The C2–C3 spin correlation in 3-chlorophenol from density matrices under an energy cap

3-Chlorophenol, C₆H₅ClO, is the planar ring C(OH)–CH–C(Cl)–CH–CH–CH, numbered 1 to 6 in that order, with O7 on C1 and Cl8 on C3. The ring atoms lie on a circle in the yz plane, with z pointing from its centre to C1 and numbers increasing from +z towards +y, and outside bonds are radial (120° angles within substituents, O–H turned towards the next ring atom). It has C1–C2 = 1.41, C2–C3 = 1.40, C3–C4 = 1.40, C4–C5 = 1.40, C5–C6 = 1.40, C6–C1 = 1.40, C1–O7 = 1.35, C3–Cl8 = 1.75, O–H = 0.97 and C–H = 1.09 Å. Ĥ is the Coulomb Hamiltonian of 10 π electrons (56 more are frozen) in 8 orbitals: π₁² π₂² π₃² π₄² π₅² of Hartree–Fock (RHF) in cc-pVDZ, and the 3 virtual π combinations closest to the STO-3G space. Its rounded integrals define a finite-basis problem, not the continuum one. Energies are in mEh, with totals counted from E(RHF) = −764.502 Eh. The Fock levels are π₁ −600 (60% on O7), π₂ −528 (38% on Cl8), π₃ −456 (47% on Cl8), π₄ −344 (35% on C2), π₅ −320 (31% on C4), π₆ 216 (28% on C3), π₇ 231 (35% on C1) and π₈ 446 (18% each on C1 and C6). Percentages are uncertified weights of orbitals on atoms and, below, of vectors in excitations i → a of the RHF determinant (only the largest are listed).

ψ is the lowest of 1176 ¹A′ states (in Cs), and A is the C2–C3 spin correlation, the scalar product of the π spins on the two atoms. Operators are projected on these states. Atomic orbitals are the valence STO-3G functions, projected on the active orbitals and Löwdin-orthogonalized. Enclose ⟨A⟩ in ψ by semidefinite programs over the 1108 elements of the one- and two-electron density matrices, given the electron number N, the spin S and an upper bound U on the energy. Bounds are rounded outwards. Widths are taken from the printed bounds; other table entries, intermediate steps and diagnostics use unrounded values.

On the ¹A′ states, verified factorizations give A₋ = −0.75 ≤ A ≤ A₊ = 0.25. Every state has ⟨O†O⟩ ≥ 0 for O ~ aa (D), a†a† (Q) and a†a (G), and ⟨O†O + OO†⟩ ≥ 0 for aaa (T1). For O ~ a†a that keep its spin and spatial symmetry, the eigenstate ψ also obeys 28 Brillouin equations ⟨[Ĥ, O]⟩ = 0 (B) and, being the lowest, stability, ⟨[O†, [Ĥ, O]]⟩ ≥ 0 (St). So ⟨A⟩ lies between the extremes of A over all density matrices that pass these tests and have ⟨Ĥ⟩ ≤ U; no gap is needed. With U = −66.58, from full CI, verified dual solutions give these intervals, whose widths are in units of 0.0745, the distance from RHF's −0.1625 to the uncertified true −0.2370:
conditions | largest block | seconds | energy ≥ | ⟨A⟩ | width
D and occupations ≤ 2 | 36 | 0.93 | −3632 | [−4.51, 3.01] | 100
DQ | 36 | 1.5 | −301 | [−0.95, 0.31] | 17
DQG | 64 | 2.6 | −78 | [−0.37, −0.12] | 3.4
DQG + B | 64 | 2.7 | −78 | [−0.35, −0.13] | 3.0
DQG + T1 | 168 | 7.3 | −69.0 | [−0.30, −0.18] | 1.6
DQG + T1 + B | 168 | 7.5 | −69.0 | [−0.287, −0.190] | 1.3

B removes 12% of the DQG width. It cannot raise the energy bound, since the relaxed set is closed under orbital rotations. T1 takes the distance from that bound to U from 11.42 to 2.42, for which a square-root law predicts a width of 0.25×√(2.42/11.42) ≈ 0.12; it is 0.12. Keeping occupations between 0 and 2, DQG + B gives [−0.36, −0.11] without D, [−0.38, −0.09] without Q and [−0.94, 0.31] without G.

On states of this N and S, with the squares O†O sorted by O's spin, the DQG certificates read, with rounded multipliers, A + 0.37 ⪰ 0.00546(U − Ĥ) + squares, whose mean in ψ includes 40% from triplet G, 34% from singlet G and 9.8% from singlet D; and −0.12 − A ⪰ 0.00604(U − Ĥ) + squares, whose mean in ψ includes 34% from triplet G, 28% from singlet G and 19% from triplet Q. DQG's extreme one-electron density matrices (uncertified) differ most in:
element | at the minimum | in ψ | at the maximum
π₅–π₆ | −0.121 | 0.004 | 0.131
π₄–π₇ | −0.114 | 0.008 | 0.130
π₂–π₇ | 0.047 | 0.001 | −0.055
π₅–π₈ | 0.047 | 0.003 | −0.047
The minimum has |⟨[Ĥ, O]⟩| = 52 for the rotation of π₅ into π₆, and a violated doublet T1 condition, led by a(π₄) a(π₄) a(π₆). The maximum has |⟨[Ĥ, O]⟩| = 43 for the rotation of π₅ into π₆, and a violated doublet T1 condition, led by a(π₅) a(π₅) a(π₈).

Looser caps give these intervals, beside the extremes over genuine states under the same cap:
cap U | all ¹A′ states (uncertified) | DQG | DQG + B | DQG + B + St
none | – | [A₋, A₊] | [A₋, A₊] | [A₋, A₊]
0 (RHF) | [−0.54, 0.05] | [−0.56, 0.08] | [−0.51, 0.06] | [−0.51, 0.06]
−62.5 (CISD) | [−0.31, −0.16] | [−0.39, −0.09] | [−0.37, −0.11] | [−0.37, −0.11]
−66.58 (full CI) | [−0.2393, −0.2347] | [−0.37, −0.12] | [−0.35, −0.13] | [−0.35, −0.13]

The RHF value, −0.1625, is first excluded by DQG + T1, and DQG + T1 + B proves that correlation in this space lowers ⟨A⟩ by 0.027 to 0.125. ⟨A⟩ is negative, as DQG is the first to prove.